9 repelling beads joined by 9 springs

Classical beads a to i move in three dimensions. Each of the springs ab, bc, cd, ce, ci, ef, eh, ei, fg has the energy r²/2, and each of the 36 pairs of beads adds 1/r³, r being their distance. Springs can cross. Enclose the lowest energy E₀.

Bounds are rounded outwards (lower ones down, upper ones up), the best c down, and energies in other dimensions up. Unless stated otherwise, gaps come from the printed bounds.

For any w > 0, 1/r³ ≥ m(w) − wr²/2 with m = (5/2)(w/3)^(3/5), and equality at w = 3/r⁵. Giving each pair a weight w leaves Σ m(w) plus a quadratic form in the positions, with the matrix Ω = L − L(w), where L is the springs' graph Laplacian and L(w) that of the weights. So Ω ⪰ 0 proves E₀ ≥ Σ m(w).

Equal weights. The degrees are 1, 2, 4, 1, 4, 2, 1, 1, 2, and det(λ − L) = λ(λ⁴ − 9λ³ + 22λ² − 16λ + 3)(λ⁴ − 9λ³ + 26λ² − 28λ + 9). Its lowest nonzero root, 0.2896, must cover the eigenvalue 9w of L(w), so w = 0.03217 (rounded down) and E₀ ≥ 5.92.

Paths. There are 9, 12, 10, 4, 1 pairs at graph distances D = 1, 2, 3, 4, 5. Try w = c/D⁵. By Cauchy–Schwarz a pair's r² is at most D times the sum of r² along a shortest path, so it loads each spring there by c/D⁴, shared equally among such paths. The loads, divided by c, are
ce: 1 + 4/16 + 6/81 + 4/256 + 1/625 = 1.3413
bc ef: 1 + 4/16 + 5/81 + 3/256 + 1/625 = 1.325
cd eh: 1 + 3/16 + 3/81 + 1/256 = 1.2284
ci ei: 1 + 2/16 + 1/81 = 1.1373
ab fg: 1 + 1/16 + 3/81 + 2/256 + 1/625 = 1.1089
Loads up to 1 keep Ω ⪰ 0, so c ≈ 0.7455. The unrounded c gives m ≈ 1.0843, 0.1355, 0.0402, 0.0169, 0.0087 and E₀ ≥ 11.86. Testing Ω directly allows c = 0.8139, for 12.50.

Free weights. E is convex in the Gram matrix of the beads, so its minimum in 8 dimensions is easy to find, and its unrounded distances give the best w, here rounded down.
pairs | D | r | w | m | r in 3D
ab fg | 1 | 1.275 | 0.889 | 1.2051 | 1.28
bc ef | 1 | 1.357 | 0.652 | 1.0005 | 1.36
cd eh | 1 | 1.329 | 0.722 | 1.0636 | 1.33
ce | 1 | 1.374 | 0.613 | 0.9641 | 1.38
ci ei | 1 | 1.283 | 0.864 | 1.1846 | 1.28
ac eg | 2 | 2.631 | 0.0237 | 0.1369 | 2.63
bd fh | 2 | 2.104 | 0.0727 | 0.2683 | 2.08
be cf | 2 | 2.474 | 0.0323 | 0.1649 | 2.49
bi fi | 2 | 2.298 | 0.0468 | 0.2060 | 2.30
ch de | 2 | 2.356 | 0.0413 | 0.1911 | 2.37
di hi | 2 | 2.245 | 0.0525 | 0.2207 | 2.25
ad gh | 3 | 3.188 | 0.0091 | 0.0771 | 3.15
ae cg | 3 | 3.682 | 0.00443 | 0.0501 | 3.71
ai gi | 3 | 3.474 | 0.00592 | 0.0596 | 3.47
bf | 3 | 3.439 | 0.00623 | 0.0614 | 3.73
bh df | 3 | 3.273 | 0.00798 | 0.0713 | 2.98
dh | 3 | 3.168 | 0.00939 | 0.0786 | 3.53
af bg | 4 | 4.555 | 0.00153 | 0.0265 | 4.97
ah dg | 4 | 4.368 | 0.00188 | 0.0299 | 3.95
ag | 5 | 5.580 | 0.000554 | 0.0144 | 6.21
Ω has the diagonal 0.064, 0.291, 1.047, 0.083, 1.047, 0.291, 0.064, 0.083, 0.062, and exact elimination finds only the positive pivots 0.06, 0.1, 0.08, 0.002, 0.1, 0.05, 0.0004, 0.0004. So E₀ ≥ 13.030. Weights of 14 digits (<0.01 s) give 13.037, and with the best of 150 descents in 3D,
13.037 ≤ E₀ ≤ 13.050.

Relative to the upper bound, the gap is 55% with equal weights, 9.1% with paths, 4.2% with the best c and 0.10% with free weights. The relaxed optimum spans 4 dimensions (numerically), with Σx² = 23.9, 5.14, 3.54, 1.64 along its principal axes. The trial has Σx² = 27.5, 5.88, 1.85. Of the gap, from unrounded values, 1.4% is the quadratic form Ω, and the tangents lose 98.6%, led by the rows of bh (32.3%), dh (22.3%) and ah (15.9%). The best energies found in 1D (17.516) and in 2D (13.152) obey the same bound.